The Neumann gap of an octomino

· A B C D
· E F · ·
G H · · ·

With ∂ψ/∂n = 0 on the boundary of these 8 unit squares, the continuum −∇² has λ₁ = 0. Bound λ₂. Where does the comparison with a graph lose?

Bounds are rounded outwards (lower ones down, upper ones up). Widths come from the printed bounds.

Let m be the mean of ψ on a square. Over adjacent pairs, Σ(m − m′)² ≤ ∫|∇ψ|², and the variance within the squares is at most ∫|∇ψ|²/π². Adding the variances between and within them gives 1/λ₂ ≤ 1/a + 1/π², where a is the gap of the squares' graph Laplacian.

Dropping EF leaves a tree. Join every pair of squares by its path. By Cauchy–Schwarz, 8/a is at most the largest total length of the paths through one link.

link | smaller side | sizes | each side's summed distances to it | total length
AB | AEGH | 4, 4 | 6, 4 | 4×4 + 4×6 + 4×4 = 56
AE | EGH | 3, 5 | 3, 8 | 3×5 + 5×3 + 3×8 = 54
EH | GH | 2, 6 | 1, 13 | 2×6 + 6×1 + 2×13 = 44
BC | CD | 2, 6 | 1, 11 | 2×6 + 6×1 + 2×11 = 40
GH | G | 1, 7 | 0, 19 | 7 + 19 = 26
CD | D | 1, 7 | 0, 17 | 7 + 17 = 24
BF | F | 1, 7 | 0, 13 | 7 + 13 = 20

So a ≥ 1/7 and λ₂ ≥ 0.140. The full Laplacian has the diagonal (2, 3, 2, 1, 3, 2, 1, 2). With 0.267 taken off it, the pivots are 1.73, 2.16, 1.27, −0.055, 2.75, 3.53, 0.733, 0.0057. Only D's is negative, so a > 0.267 and λ₂ ≥ 0.259. From above, try a bilinear ψ with these corner values:

  ·  −1   1   7  13  16
  ·  −3  −1   4  13  16
−12  −9  −5  −1   ·   ·
−12 −11 −10   ·   ·   ·

Summed from A to H, ∫|∇ψ|² = (48 + 220 + 360 + 54 + 208 + 244 + 34 + 120)/6 = 644/3, ∫ψ² = (60 + 382 + 3258 + 7596 + 832 + 142 + 4372 + 2814)/36 = 4864/9 and ∫ψ = 1/2. Without its mean, ψ gives λ₂ ≤ 0.398. On triangles of diameter h, Crouzeix–Raviart elements with Liu's correction, and conforming linear ones, give these lower and upper bounds:

h | edges | lower | upper | width/upper | time
1 | 56 | 0.306 | 0.396 | 23% | 5 ms
1/2 | 208 | 0.326 | 0.361 | 9.7% | 10 ms
1/4 | 800 | 0.335 | 0.349 | 4.0% | 20 ms
1/8 | 3136 | 0.3393 | 0.3444 | 1.5% | 90 ms (also bounding λ₃ to λ₆)

Test each step on an accurate normalized trial state, of energy 0.3417 (uncertified). Its Σ(m − m′)² is 0.266, which is 78% of that energy. Its means carry 97.5% of the norm, and their Rayleigh quotient on the graph is 0.273, against a ≈ 0.268. The largest jumps in m are 0.28 at BC, 0.21 at EH, 0.20 at CD and 0.16 at AB.